Bottom of the lowest band, from local energies, in a tetragonal lattice with space group P4₂/mcm

A particle in the infinite continuum has H = −∇² + V, where

V = 0.1 C₁ − 0.2 C₂ + 0.2 C₃
C₁ = cos x + cos y
C₂ = cos x cos y
C₃ = sin x sin y cos z

The coordinates are the phases bᵢ·r of the cell's reciprocal basis, so ∇² = ∂x² + ∂y² + 0.75∂z², with energies in units of ħ²b₁²/2m. Reciprocal vectors G = (h, j, l) have integer entries, and |G|² = h² + j² + 0.75l². Bound the least energy E₀, which is measured from V's mean.

Bounds are rounded outwards (lower ones down, upper ones up). Percentages come from the printed numbers.

Term by term V ≥ −(0.1×2 + 0.2×1 + 0.2×1) = −0.6, and subdividing the cell proves V ≥ v = −0.401. To improve on E₀ ≥ −0.401, write H = (∇ + ∇S)†·(∇ + ∇S) + ε, with S real and periodic. Here ε = V + ∇²S − |∇S|² is the local energy of exp(−S). The first term is nonnegative and annihilates exp(−S), so min ε ≤ E₀ ≤ max ε (Barta).

Build S from C₁, C₂ and C₃. Each symmetrized wave C below has −∇²C = tC, so its coefficient in ∇Cᵢ·∇Cⱼ is that in CᵢCⱼ times (tᵢ + tⱼ − t)/2.

wave | t | size at most
C₁ | 1 | 2
C₂ | 2 | 1
C₃ | 2.75 | 1
C₄ = cos 2z | 3 | 1
C₅ = cos 2x + cos 2y | 4 | 2
C₆ = cos 2x cos y + cos x cos 2y | 5 | 2
C₇ = sin 2x sin y cos z + sin x sin 2y cos z | 5.75 | 2
C₈ = cos 2x cos 2z + cos 2y cos 2z | 7 | 2
C₉ = cos 2x cos 2y | 8 | 1
C₁₀ = sin 2x sin 2y cos z | 8.75 | 1
C₁₁ = cos 2x cos 2y cos 2z | 11 | 1

C₁² = 1 + 2 C₂ + (1/2) C₅, so |∇C₁|² = 1 − (1/2) C₅
C₁C₂ = (1/2) C₁ + (1/2) C₆, so ∇C₁·∇C₂ = (1/2) C₁ − (1/2) C₆
C₁C₃ = (1/2) C₇, so ∇C₁·∇C₃ = −(1/2) C₇
C₂² = 1/4 + (1/4) C₅ + (1/4) C₉, so |∇C₂|² = 1/2 − (1/2) C₉
C₂C₃ = (1/4) C₁₀, so ∇C₂·∇C₃ = −(1/2) C₁₀
C₃² = 1/8 + (1/8) C₄ − (1/8) C₅ − (1/8) C₈ + (1/8) C₉ + (1/8) C₁₁, so |∇C₃|² = 11/32 + (5/32) C₄ − (3/32) C₅ + (3/32) C₈ − (5/32) C₉ − (11/32) C₁₁

For S = s₁C₁ + s₂C₂ + s₃C₃, ε has mean −s₁² − 0.5 s₂² − 0.34375 s₃², and its terms include C₁ times 0.1 − s₁ − s₁s₂, C₂ times −0.2 − 2 s₂ and C₃ times 0.2 − 2.75 s₃.

The coefficients 0.1, −0.1 and 4/55 would make ∇²S cancel V. Tuned for a term-by-term estimate, S = 0.11 C₁ − 0.1 C₂ + 0.073 C₃ gives
ε = −0.01893184375 + 0.001 C₁ − 0.00075 C₃ − 0.00083265625 C₄ + 0.00654959375 C₅ − 0.011 C₆ + 0.00803 C₇ − 0.00049959375 C₈ + 0.00583265625 C₉ − 0.0073 C₁₀ + 0.00183184375 C₁₁.
The waves add up to at most 0.07071 in size, so E₀ ≥ −0.0897.

Tuned for the true minimum, S = 0.11 C₁ − 0.098 C₂ + 0.068 C₃ gives
ε = −0.0184915 + 0.00078 C₁ − 0.004 C₂ + 0.013 C₃ − 0.0007225 C₄ + 0.0064835 C₅ − 0.01078 C₆ + 0.00748 C₇ − 0.0004335 C₈ + 0.0055245 C₉ − 0.006664 C₁₀ + 0.0015895 C₁₁.
At (π, π/2, 0), ε ≈ −0.0379, and subdivision proves −0.0384 ≤ ε ≤ 0.017 everywhere.

Since min ε is concave in S, it can be maximized numerically, and then proved by subdivision. The listed waves join S in order of their terms' sizes in the last ε above. The shortfall is measured from the upper end of −0.01887776 ≤ E₀ ≤ −0.01887775, which Ritz's method and a Schur complement give in 716 fully symmetric functions (the ground state is positive, so it has that symmetry).

waves in S | rounded coefficients of C₁, C₂, C₃ | E₀ ≥ | relative shortfall | time
C₁, C₂ and C₃ | 0.11, −0.098, 0.069 | −0.0378 | 100% | 0.1 s
+ C₆, C₇ | 0.10, −0.098, 0.072 | −0.0280 | 48% | 0.2 s
+ C₅, C₉, C₁₀ | 0.11, −0.099, 0.072 | −0.0220 | 17% | 0.2 s
+ C₄, C₈, C₁₁ | 0.11, −0.099, 0.072 | −0.0203 | 7.5% | 0.4 s
+ 11 more from the previous row's ε | 0.11, −0.099, 0.073 | −0.01900 | 0.65% | 0.8 s
+ 22 more from the previous row's ε | 0.11, −0.099, 0.073 | −0.0188865 | 0.046% | 1.6 s

Add one wave to C₁, C₂ and C₃ and optimize again, for six of the eight others. C₅ with a rounded coefficient of 0.00051 gives E₀ ≥ −0.0362 (removing 8.5% of the shortfall), C₆ with −0.0018 gives −0.0371 (3.7%) and C₇ with 0.00095 gives −0.0354 (13%). C₉, C₁₀ and C₁₁ each remove little or nothing.

Second-order perturbation theory gives −0.1²×1/1 − 0.2²×(1/4)/2 − 0.2²×(1/8)/2.75 ≈ −0.01682, which is provably too high, by about 11% of |E₀|.